Quantum bond vibrations in a C₂₁H₁₃ skeleton with five six-membered rings

In a Su–Schrieffer–Heeger model without Coulomb terms, 21 π electrons in all, each of spin ½, move on 21 carbon atoms, bonded along 1–2–3–4–5–6–7–8–9–10–1, 3–8, 5–17–16–15–14–6, 7–11–12–13–14, 15–21–20–19–18–16. The one-electron matrix h has −t on each of the 25 bonds, and each t is the coordinate of its own untruncated oscillator, with the potential (t − 1)²/κ and the quantum ω. In units of an unstrained bond's hopping, κ = 0.4 and ω = 0.05. Enclose the ground energy E, counted from the free oscillators' zero-point energy.

Bounds are rounded outwards (lower ones down, upper ones up), and both terms of a bond's energy are rounded so as to lower it. The tables' gaps come from the printed numbers.

At t = 1, det(x + h) = x(x − 1)(x + 1)(x² − 2)(x⁴ − 5x² + 5)(x⁶ − 7x⁴ + 11x² − 4)(x⁶ − 10x⁴ + 24x² − 10). The occupied Hückel levels are −2.566, −2.222, −1.902, −1.699, −1.414, −1.240, −1.176, −1.000, −0.726, −0.725, 0, the last singly, which before rounding give −29.341. A Lewis structure that doubles 1–10, 3–4, 5–17, 6–14, 7–11, 8–9, 12–13, 15–21, 16–18, 19–20, at t = 1.4, gives E ≤ −10·2.4 = −24.

At any geometry the electrons' energy is at least −tr|X|, with X = h − μ, and tr|X| ≤ tr(A + XA⁻¹X)/2 for every matrix A > 0. That is quadratic in the t's, so H lies above a set of softened harmonic oscillators. For μ = 0 and a diagonal A, each atom adds −A/2. A bond gains −ct², with c the mean of 1/A on its two atoms, and its ground energy is −c/(1 − κc) + (ω/2)(√(1 − κc) − 1).
A = 1.9, as in McClelland's bound, gives E ≥ −21·0.95 − 25(0.6667 + 0.0028) = −36.6875. Better, take A = 1.8 on the 13 atoms with two bonds and 2.2 on the eight atoms with three bonds:
eight bonds of type 2–2: c = 5/9, 1 − κc = 7/9, energy −0.7143 − 0.003
ten bonds of type 2–3: c = 50/99, 1 − κc = 79/99, energy −0.633 − 0.0027
seven bonds of type 3–3: c = 5/11, 1 − κc = 9/11, energy −0.5556 − 0.0024
So E ≥ −(13·1.8 + 8·2.2)/2 − 8·0.7173 − 10·0.6357 − 7·0.558 = −36.5014.

From above, relaxing the bonds to t = 1 + κp, with p the bond order, moves the levels to −3.13, −2.73, −2.38, −2.11, −1.75, −1.54, −1.47, −1.22, −0.93, −0.92, 0, at an elastic cost of 3.505. From the unrounded levels, that determinant gives E ≤ −32.842, and mixing in states with one phonon and one electron–hole pair gives E ≤ −32.870 (50 ms). The tables give upper minus lower bound relative to the upper bound's gain over Hückel, here 3.529. The choice A = |X|, with μ at the Fermi level, makes the inequality exact at one geometry, but here μ lies on the half-filled level, so |X| is singular. The first two rows are worked above, and the last bound is a separate certificate with a full matrix A.
A | E ≥ | gap
a number | −36.6875 | 108%
by number of bonds | −36.5014 | 103%
optimized (10 ms) | −33.048 | 5.0%

The optimized A leaves frequencies of 0.35 to 0.90 times ω. Against the determinant it loses 0.206, 35% of that in the potential's minimum and 65% in zero-point energy, while the phonon admixture gains 0.028. Uncertified:
bonds | relaxed t | mean t in the lower bound
1–2, 18–19 | 1.29 | 1.29
1–10, 7–11, 8–9, 13–14, 15–21, 19–20 | 1.24 | 1.24
2–3, 6–7, 6–14, 16–18 | 1.22 | 1.22
3–4, 16–17 | 1.23 | 1.22
3–8, 15–16 | 1.21 | 1.21
4–5, 5–17 | 1.23 | 1.23
5–6 | 1.18 | 1.18
7–8, 14–15 | 1.17 | 1.17
9–10, 20–21 | 1.28 | 1.28
11–12, 12–13 | 1.27 | 1.27

one change | range of relaxed t | E ≥, optimized A | E ≤ | gap
ω = 0.03 | as above | −32.992 | −32.859 | 3.8%
ω = 0.3 | as above | −33.609 | −32.988 | 17%
ω = 0.5 | as above | −34.004 | −33.065 | 25%
ω = 1 | as above | −34.922 | −33.217 | 44%
κ = 0.1 | 1.04 to 1.07 | −30.293 | −30.223 | 7.9%
κ = 0.2 | 1.09 to 1.14 | −31.216 | −31.105 | 6.3%
κ = 0.3 | 1.13 to 1.22 | −32.133 | −31.988 | 5.5%
κ = 1.2 | 1.49 to 1.90 | −40.373 | −39.925 | 4.2%
κ = 1.5 | 1.60 to 2.14 | −43.137 | −42.573 | 4.3%